Testing eight moments of three qubits

X, Y, Z are Pauli matrices. Does any state have these means?
  (a) ⟨Z₂⟩ = −0.5, ⟨X₁X₃⟩ = 0, ⟨Y₁Y₃⟩ = −0.2, ⟨Z₁X₂⟩ = −0.8, ⟨X₁Z₂X₃⟩ = 0.8, ⟨Y₁Y₂X₃⟩ = −0.7, ⟨Y₁Z₂Y₃⟩ = −0.2, ⟨Z₁Z₂Z₃⟩ = −0.1
  (b) ⟨Z₂⟩ = −0.3, ⟨X₁X₃⟩ = 0.5, ⟨Y₁Y₃⟩ = 0.4, ⟨Z₁X₂⟩ = −1, ⟨X₁Z₂X₃⟩ = −0.8, ⟨Y₁Y₂X₃⟩ = 0.5, ⟨Y₁Z₂Y₃⟩ = −0.1, ⟨Z₁Z₂Z₃⟩ = 0.4
  (c) ⟨Z₂⟩ = 0, ⟨X₁X₃⟩ = −0.3, ⟨Y₁Y₃⟩ = −0.7, ⟨Z₁X₂⟩ = 0.7, ⟨X₁Z₂X₃⟩ = 0.1, ⟨Y₁Y₂X₃⟩ = 0.8, ⟨Y₁Z₂Y₃⟩ = 0.5, ⟨Z₁Z₂Z₃⟩ = −0.2
  (d) ⟨Z₂⟩ = 0, ⟨X₁X₃⟩ = −0.4, ⟨Y₁Y₃⟩ = −0.4, ⟨Z₁X₂⟩ = −0.4, ⟨X₁Z₂X₃⟩ = −0.4, ⟨Y₁Y₂X₃⟩ = 0.2, ⟨Y₁Z₂Y₃⟩ = −0.4, ⟨Z₁Z₂Z₃⟩ = −0.8

(a) For A = x₁·X₁ + x₂·iY₁X₂ + x₃·X₁Z₂ + x₄·Z₂X₃ + x₅·iZ₁Y₃ with real x, every state has ⟨A†A⟩ = xᵀMx ≥ 0. Here Mᵢⱼ is the real part of ⟨Oᵢ†Oⱼ⟩, for the operators O in A:
  M₁₁ = 1; M₁₂ = −⟨Z₁X₂⟩; M₁₃ = ⟨Z₂⟩; M₁₄ = ⟨X₁Z₂X₃⟩; M₁₅ = ⟨Y₁Y₃⟩
  M₂₂ = 1; M₂₃ = 0; M₂₄ = −⟨Y₁Y₂X₃⟩; M₂₅ = 0
  M₃₃ = 1; M₃₄ = ⟨X₁X₃⟩; M₃₅ = ⟨Y₁Z₂Y₃⟩
  M₄₄ = 1; M₄₅ = −⟨Z₁Z₂Z₃⟩
  M₅₅ = 1
With the given numbers, M = [[1, 0.8, −0.5, 0.8, −0.2], [0.8, 1, 0, 0.7, 0], [−0.5, 0, 1, 0, −0.2], [0.8, 0.7, 0, 1, 0.1], [−0.2, 0, −0.2, 0.1, 1]]. No principal 2 × 2 minor is negative. Completing squares,
  10xᵀMx = (1/10)(8x₁ + 10x₂ + 7x₄)² + (1/10)(−5x₁ + 10x₃ − 2x₅)² + (1/110)(11x₁ + 24x₄ − 30x₅)² + (1/4290)(415x₄ + 78x₅)² − (1571/39)x₄².

The squared forms are independent, so a negative coefficient makes xᵀMx negative for some x, and no state has these means. For example, A = 2X₁ − iY₁X₂ + X₁Z₂ − Z₂X₃ + iZ₁Y₃ demands 8 + 4⟨Z₁X₂⟩ + 4⟨Z₂⟩ − 4⟨X₁Z₂X₃⟩ + 4⟨Y₁Y₃⟩ − 2⟨Y₁Y₂X₃⟩ − 2⟨X₁X₃⟩ + 2⟨Y₁Z₂Y₃⟩ + 2⟨Z₁Z₂Z₃⟩ ≥ 0, but 8 + 4·(−0.8) + 4·(−0.5) − 4·0.8 + 4·(−0.2) − 2·(−0.7) + 2·(−0.2) + 2·(−0.1) = −0.4.

(b) With the given numbers, M = [[1, 1, −0.3, −0.8, 0.4], [1, 1, 0, −0.5, 0], [−0.3, 0, 1, 0.5, −0.1], [−0.8, −0.5, 0.5, 1, −0.4], [0.4, 0, −0.1, −0.4, 1]]. Completing squares,
  10xᵀMx = (5/2)(2x₁ + 2x₂ − x₄)² + (1/10)(−3x₁ + 10x₃ + 5x₄ − x₅)² + (1/20)(−3x₁ + 10x₄ − 7x₅)² + (1/2980)(53x₁ + 149x₅)² − (1708/745)x₁².

No state has these means: A = 2X₁ − 2iY₁X₂ − iZ₁Y₃ demands 9 + 8⟨Z₁X₂⟩ − 4⟨Y₁Y₃⟩ ≥ 0, but 9 + 8·(−1) − 4·0.4 = −0.6.

(c) With the given numbers, M = [[1, −0.7, 0, 0.1, −0.7], [−0.7, 1, 0, −0.8, 0], [0, 0, 1, −0.3, 0.5], [0.1, −0.8, −0.3, 1, 0.2], [−0.7, 0, 0.5, 0.2, 1]]. Completing squares,
  10xᵀMx = (1/10)(−7x₁ + 10x₂ − 8x₄)² + (1/10)(10x₃ − 3x₄ + 5x₅)² + (1/30)(−14x₁ + 7x₄ + 15x₅)² + (1/15)(−5x₁ + 4x₄)² − (31/10)x₁².

No state has these means: A = 2X₁ + 2iY₁X₂ + Z₂X₃ + iZ₁Y₃ demands 10 − 8⟨Z₁X₂⟩ + 4⟨X₁Z₂X₃⟩ + 4⟨Y₁Y₃⟩ − 4⟨Y₁Y₂X₃⟩ − 2⟨Z₁Z₂Z₃⟩ ≥ 0, but 10 − 8·0.7 + 4·0.1 + 4·(−0.7) − 4·0.8 − 2·(−0.2) = −0.8.

(d) With the given numbers, M = [[1, 0.4, 0, −0.4, −0.4], [0.4, 1, 0, −0.2, 0], [0, 0, 1, −0.4, −0.4], [−0.4, −0.2, −0.4, 1, 0.8], [−0.4, 0, −0.4, 0.8, 1]]. Completing squares,
  5xᵀMx = (1/5)(2x₁ + 5x₂ − x₄)² + (1/5)(5x₃ − 2x₄ − 2x₅)² + (4/25)(−2x₁ + 5x₄ + 4x₅)² + (1/1025)(−18x₁ + 41x₅)² + (133/41)x₁².

No square has a negative coefficient, which proves nothing by itself. But the means are those of 2|↑↑↓⟩ − |↑↓↓⟩ − |↓↑↑⟩ + 2|↓↓↓⟩ (with Z = 1 on ↑), of squared norm 10.